The ground-state spin of Fe₆V as a sulfide-bridged trigonal prism with one end capped

Site 1 is V³⁺ (s = 1); sites 2, 3, 4 are Fe³⁺ (s = 5/2); sites 5, 6, 7 are Fe²⁺ (s = 2). H = Σ J Sᵢ·Sⱼ over 12 bonds (model values, cm⁻¹):
J = 300 on 1–2, 1–3, 1–4
J = 250 on 2–3, 2–4, 2–5, 3–4, 3–6, 4–7
J = 50 on 5–6, 5–7, 6–7
Without diagonalizing, which total spin from 1/2 to 29/2 has the least energy E(S)? M is the total Sᶻ.

Bounds are rounded outwards (lower ones down, upper ones up). Differences and the percentage come from the printed bounds.

Lieb–Mattis fails on the loop 1–2–3–1, with its 3 antiferromagnetic bonds. A best collinear state turns 3, 4, 5 down and frustrates 1–2, 3–4, 6–7, for an energy −11287.5 + 2×2512.5 = −6262.5 and |M| = 1/2.

S(A) sums the spins on the sites A, and a ⊗ b → c gives the sizes of two spins and of their sum. In a coupled state Sᵢ acts as gᵢS(A) (projection theorem), with g = 1 at first. Joining A to B adds the energy K times the product S(A)·S(B), where K = Σ J gᵢgⱼ over the bonds between them:
  Align S(1,5) to 3: g = 1/3 for s = 1 and 2/3 for s = 2.
  Align S(3,7) to 9/2: g = 4/9 for s = 2 and 5/9 for s = 5/2.
  Align S(4,6) to 9/2: g = 4/9 for s = 2 and 5/9 for s = 5/2.
  S(3,7) with S(4,6), 9/2 ⊗ 9/2 → 0: product (0 − 24.75 − 24.75)/2 = −24.75, K = 250×(5/9)×(5/9) + 2×250×(4/9)×(5/9) + 50×(4/9)×(4/9) = 17050/81, energy −93775/18.
  S(1,5) with S₂, 3 ⊗ 5/2 → 1/2: product (0.75 − 12 − 8.75)/2 = −10, K = 300×(1/3) + 250×(2/3) = 800/3, energy −8000/3.
So min E ≤ −93775/18 − 8000/3 < −7876.3, with S = 1/2 carried by S(1,2,5). A matrix-product state certifies E(1/2) ≤ −8233.2. Any sector with a lower bound above that is out.

Split H − 625M into solvable pieces, whose minima add up to a lower bound. M′ is a piece's own M:
  200 S₂·S₅ − 300M′ is least at 5/2 ⊗ 2 → 1/2: 200×(−7) − 300×(1/2) = −1550; likewise S₃·S₆ and S₄·S₇
  50 S₂·S(1,5) − 125M′ is least at 5/2 ⊗ 3 → 3/2: 50×(−8.5) − 125×(3/2) = −612.5; likewise S₃·S(1,6) and S₄·S(1,7)
  25 S(5,6,7)² − 200M′ is least at spin 3: 25×12 − 200×3 = −300
  125 S(1,2,3,4)² − 200M′ is least at spin 1/2: 125×0.75 − 200×(1/2) = −6.25
Bonds in several pieces get their full J: 250 + 50 = 300 on 1–2; 200 + 50 = 250 on 2–5 (and bonds equivalent by symmetry). The pieces' fields total 200 + 3×125 = 575 on 1; 300 + 200 + 125 = 625 on 2…7. The field missing on single spins costs at most 50×1 = 50. Subtract the squares' s(s+1) terms, 3981.25. The sum is −3×1550 − 3×612.5 − 300 − 6.25 − 50 − 3981.25 = −10825, so at M = S, E(S) ≥ −10825 + 625S. That reaches −8233.2 at S ≈ 4.15, and excludes S ≥ 9/2.

A moment bound minimizes ⟨H⟩ requiring only ⟨O†O⟩ ≥ 0 for spin polynomials O of a given degree (at degree 3, scalars and vectors on connected sites), and that S² acts as S(S+1) in the moments used. Optimality adds two facts about a sector's lowest state: ⟨[H, Sᵢ·Sⱼ×Sₖ]⟩ = 0, and ⟨[O, [H, O]]⟩ ≥ 0 for O = Σ c Sᵢ·Sⱼ. Certified bounds on E(S) (costs are for S = 1/2), with a dash where one wasn't run:
S | multiplets | degree 1 (6 moments, <0.1 s) ≥ | degree 2 (56, <0.1 s) ≥ | + optimality (56, <0.1 s) ≥ | + degree 3 (281, 0.3 s) ≥ | trial ≤
1/2 | 453 | −9493.8 | −8341.1 | −8329.6 | −8248.2 | −8233.2
3/2 | 834 | −9393.8 | −8218.6 | −8198.3 | −8118.4 | −8062.8
5/2 | 1090 | −9146.6 | −7913.5 | – | – | –
7/2 | 1197 | −8749.3 | −7449.7 | – | – | –
The spins not listed are already excluded.

Degree 1 removes none; degree 2 removes S = 3/2, 5/2 and 7/2. E(1/2) is enclosed to 15 cm⁻¹ (0.18% of 8233.2). So the ground state has S = 1/2, as the collinear state suggests. The lowest level of another spin lies between −8118.4 + 8233.2 = 114.8 and −8062.8 + 8248.2 = 185.4 cm⁻¹ higher.

Uncertified, symmetrized ⟨Sᵢ·Sⱼ⟩ at S = 1/2 in the last relaxation (trial state in brackets), for one bond of each symmetry class: −0.78 (−0.78) on 1–2, −3.17 (−3.16) on 2–3, −6.47 (−6.47) on 2–5, −2.08 (−2.07) on 5–6.